Second-order bounds on the occupation of 10a₁ in H₃SiI

H₃SiI has Si–I in that order along the threefold axis z, and one H in the yz plane. It has Si–H = 1.49 Å, Si–I = 2.47 Å and ∠HSiI = 109°. Ĥ is the Coulomb Hamiltonian of 6 electrons (36 more are frozen) in 8 orbitals: 9a₁² 6e⁴ of Hartree–Fock (RHF) in def2-TZVP (whose core potential replaces a further 28 electrons, not counted in the labels), and the span of their 5 most occupied MP2 natural virtuals. Its rounded integrals define a finite-basis problem, not the continuum one. Energies are in Eh, with totals counted from E(RHF) = −587.385 Eh. The Fock levels are 9a₁ −0.447, 6e −0.376, 10a₁ 0.257, 7e 0.387 and 8e 0.468. Percentages are uncertified weights of vectors in excitations i → a of the RHF determinant (only the largest are listed).

ψ is the lowest of 606 ¹A′ states (in Cs), and A is the occupation of 10a₁, the number of electrons in that orbital. Operators are projected on these states. Enclose ⟨A⟩ in ψ with a width quadratic in the error of the trial states φ: configuration interaction truncated by excitation rank. A sharp floor under the second level may be used. Bounds are rounded outwards. Widths are taken from the printed bounds; other table entries, intermediate steps and diagnostics use unrounded values.

As exceptions, shares of the width and ratios quoted in the text come from the printed numbers. The bound s on the sine of φ's angle to ψ is rounded up.

The one-electron matrix of A has the rounded eigenvalues 0 (×7), 1. Filling the unrounded ones from either end with 3 pairs gives A₋ = 0 ≤ A ≤ A₊ = 2. The second ¹A′ level (95% 6e → 10a₁), rounded down, is β = 0.312. A verified Cholesky factorization of Ĥ − β plus a rank-one term proves that only ψ lies below it (this step needs the whole matrix, and is not timed below). Let E and a be the means in φ, r = (Ĥ − E)φ, σ = ‖r‖ and f = (A − a)φ. By Temple and Eckart, the sine of φ's angle to ψ is at most s = σ/√(σ² + (β − E)²).

For x ⊥ φ, subtracting [Ĥ, |x⟩⟨φ| − |φ⟩⟨x|] from A leaves ⟨A⟩ unchanged since ψ is an eigenstate (the hypervirial theorem). In φ, the mean becomes a′ = a − 2⟨r, x⟩ and the spread ρ = ‖f − Kx‖, where K is Ĥ − E projected off φ. Splitting ψ along and across φ then puts ⟨A⟩ between a′ ∓ 2sρ + s²(A∓ − a′ ∓ 2σ‖x‖), and solving Kx ≈ f removes the term linear in s.

CISDTQ has E = −0.0675 and σ = 0.007046, so s = 0.007046/√(0.007046² + 0.3795²) ≈ 0.0186. It has a = 0.027138, ‖f‖ = 0.1998 and ⟨r, f⟩ = 0. On f, K has mean 1.0860 and root mean square 1.1036, so the best multiple is x = (1.0860/1.1036²) f = 0.892 f, with ρ = 0.1998×√(1 − (1.0860/1.1036)²) ≈ 0.0355. With x minimizing ρ among m vectors f, Kf, …:
m | ms | ρ | ‖x‖ | a′ | 2sρ | lower | upper
0 | – | 0.200 | 0 | 0.027138 | 0.00742 | 0.019 | 0.036
1 | 1 | 0.0355 | 0.178 | 0.027138 | 0.00132 | 0.0258 | 0.0292
2 | 3 | 0.0146 | 0.189 | 0.027204 | 0.000542 | 0.0266 | 0.0285
4 | 5 | 0.00338 | 0.193 | 0.027165 | 0.000125 | 0.02702 | 0.02798
8 | 7 | 0.000138 | 0.194 | 0.027165 | 5.11×10⁻⁶ | 0.02714 | 0.02786

At m = 8 the bounds are 0.027165 − 5.11×10⁻⁶ − 0.000345×(0.027 + 0.0027) and 0.027165 + 5.11×10⁻⁶ + 0.000345×(1.973 + 0.0027). The two terms in ρ are then 1.4% of the width, against 87% at m = 0. The last x is 54% 9a₁² → 10a₁², 16% 6e² → 10a₁² and 12% 9a₁ 6e → 10a₁ 7e, and its largest contributions to a′ − a are 1.2×10⁻⁵ (9a₁² 6e⁴ → 10a₁² 7e² 8e²), 9.4×10⁻⁶ (9a₁² 6e⁴ → 10a₁² 7e⁴) and 3.1×10⁻⁶ (9a₁² 6e⁴ → 10a₁² 8e⁴).

Diagonalization gives 0.02717, from which these errors are counted. Each row uses the first m within 15% of its best width, and the last column divides its width by 0.0272, the distance from RHF's 0 to the uncertified true 0.0272 (A₋ or A₊ marks a bound no better than that):
φ | dimension | σ | s | error of a | of the last a′ | width at m = 0 | m used | lower | upper | relative width
RHF | 1 | 0.304 | 0.699 | −0.027 | −0.027 | 0.98 | 0 | A₋ | 0.98 | 36
CISD | 73 | 0.0721 | 0.188 | −0.0027 | −0.00096 | 0.17 | 4 | 0.022 | 0.099 | 2.8
CISDT | 239 | 0.0714 | 0.186 | −0.0026 | −0.00095 | 0.17 | 4 | 0.022 | 0.097 | 2.8
CISDTQ | 464 | 0.00705 | 0.0186 | −3.4×10⁻⁵ | −7.1×10⁻⁶ | 0.017 | 8 | 0.02714 | 0.02786 | 0.026
CISDTQ5 | 578 | 0.00657 | 0.0173 | −3.1×10⁻⁵ | −6.4×10⁻⁶ | 0.015 | 8 | 0.02715 | 0.02777 | 0.023

For RHF the commutator gains less than 15%. From CISD to CISDTQ5, s falls 11-fold, the plain width 11-fold and the corrected one 120-fold. The largest changes of occupation from RHF are 9a₁ −0.033, 6e −0.066, 10a₁ +0.027, 7e +0.037 and 8e +0.035 (uncertified).

Changing Si–I from 2.47 Å, with new orbitals, CISDTQ5 gives:
Si–I | RHF | range | s | m | ρ | a′ | lower | upper
2.10 Å | 0 | [0, 2] | 0.011 | 8 | 8.8×10⁻⁵ | 0.01882 | 0.01881 | 0.01903
2.90 Å | 0 | [0, 2] | 0.028 | 8 | 0.00011 | 0.0409 | 0.0408 | 0.0425
3.30 Å | 0 | [0, 2] | 0.048 | 8 | 0.0013 | 0.0698 | 0.0695 | 0.0743
4.00 Å | 0 | [0, 2] | 0.16 | 8 | 0.0062 | 0.203 | 0.195 | 0.251

So ⟨A⟩ rises at each step from 2.10 Å to 4.00 Å.